Three bosons in a row of four wells, in one dimension

Three bosons (ħ = m = 1) move in the continuum on the whole line, in the potential v(x) = −4.5 exp(−(x + 4.25)²) − 4 exp(−(x + 1.25)²) − 4.5 exp(−(x − 1.75)²) − 4.5 exp(−(x − 4.25)²). They have the softened dipolar repulsion w(r) = 0.5/(r² + 0.5625)^(3/2). E is the lowest level, and E′ the second level.

Bounds, including those on v, orbital energies and Onsager's cost, are rounded outwards (lower ones down, upper ones up). Gaps come from the printed numbers.

Cutting the line at ±8 with Neumann conditions can only lower E, and v ≥ −0.001 outside. With one, two or three particles out there, their repulsion dropped and the rest bounded as below, the energy is at least −6.535 − 0.001 = −6.536, −3.339 − 2 × 0.001 = −3.341 or −3 × 0.001 = −0.003. So a lower bound for |x| < 8 holds on the whole line, up to −6.536.

Inside the cuts, orbitals 1 to 5 have energies of at least −3.339, −3.199, −3.163, −2.793, −1.483. Dropping w gives E ≥ −3 × 3.339 = −10.017.

Onsager: w is positive definite, so the three particles with countercharges 0.5, 0.1, 0.7 and 0.7 at −4.25, −1.25, 1.75 and 4.25 have energy ≥ 0, self-terms included. In place of their repulsion, v gains 0.5w(|x + 4.25|) + 0.1w(|x + 1.25|) + 0.7w(|x − 1.75|) + 0.7w(|x − 4.25|), at a cost of ½(3 + 0.5² + 0.1² + 0.7² + 0.7²)w(0) + 0.49w(2.5) + 0.12w(3) + 0.07w(5.5) + 0.35w(6) + 0.35w(8.5) ≤ 2.530. The new levels inside the cuts give E ≥ −3 × 2.783 − 2.530 = −10.879, worse than dropping w.

A preliminary trial state gives E ≤ −9.68. Bazley's inequality w ≥ P[P(w + c)⁻¹P]⁻¹P − c holds for any projection P and shift c > 0. If P keeps the orbital products with energy under the cutoff −9.68 + 3c, all others stay at or above −9.68, and a finite matrix gives the bound. Projected singly, the pairs in the orbitals (1,1,1), even or odd under exchange, would trade means for harmonic means:
pair | number | ⟨w⟩ | 1/⟨1/(w + 0.05)⟩ − 0.05
(1,1) even | 3 | 0.374 | 0.104
First order is about −10.017 + 3 × 0.374 ≈ −8.895. The cutoff −9.53 keeps eight states and gives −9.768. The best trial state's main configurations in the first eight orbitals have these uncertified weights.
orbitals | energy | in that matrix's lowest state | in the best trial state
(1,1,2) | −2 × 3.339 − 3.199 = −9.877 | 0.9978 | 0.7476
(2,3,3) | −3.199 − 2 × 3.163 = −9.525 | left out | 0.2473
(1,2,3) | −3.339 − 3.199 − 3.163 = −9.701 | 0.0017 | 0.0016
(1,2,5) | −3.339 − 3.199 − 1.483 = −8.021 | left out | 0.0013
(2,2,3) | −2 × 3.199 − 3.163 = −9.561 | under 0.0001 | 0.0005
(1,2,4) | −3.339 − 3.199 − 2.793 = −9.331 | left out | 0.0004
(1,1,3) | −2 × 3.339 − 3.163 = −9.841 | 0.0004 | 0.0003
all others | – | 0.0001 | 0.0010

Rayleigh–Ritz with walls at ±8 gives upper bounds, and gaps are relative to w's effect, 0.329.
c | cutoff | Neumann states | lower | upper | gap | time
0.05 | −9.53 | 8 | −9.77 | −9.49 | 85% | 20 ms
0.5 | −8.18 | 20 | −9.699 | −9.683 | 4.9% | 20 ms
1 | −6.68 | 55 | −9.6921 | −9.6869 | 1.6% | 30 ms
2 | −3.68 | 219 | −9.68900 | −9.68823 | 0.23% | 40 ms
3 | −0.68 | 537 | −9.68863 | −9.68835 | 0.085% | 0.11 s
5 | 5.32 | 1506 | −9.688469 | −9.688413 | 0.017% | 1.1 s
At the fixed cutoff −0.68, c = 0.15 gives −9.69018, c = 1.5 gives −9.68883, c = 3 gives −9.68863 and c = 3.3 gives only the omitted states' −0.68 − 3 × 3.3 = −10.58. Altogether −9.688469 ≤ E ≤ −9.688413.

The same method encloses the other states.
state | bound without w (inside the cuts) | main orbitals and weight | lower | upper | minus E
second level | −9.877 | (1,2,4), 91% | −9.300610 | −9.300576 | [0.387803, 0.387893]
third level | −9.841 | (1,1,4), 66% | −9.27086 | −9.27072 | [0.417553, 0.417749]

Other repulsions give:
w | E | E′ − E
0.05/(r² + 0.5625)^(3/2) | [−9.90955, −9.90944] | [0.06973, 0.06988]
0.125/(r² + 0.5625)^(3/2) | [−9.79804, −9.79790] | [0.02660, 0.02726]
0.25/(r² + 0.5625)^(3/2) | [−9.74884, −9.74859] | [0.18519, 0.18704]
0.75/(r² + 0.5625)^(3/2) | [−9.64791, −9.64769] | [0.37090, 0.37119]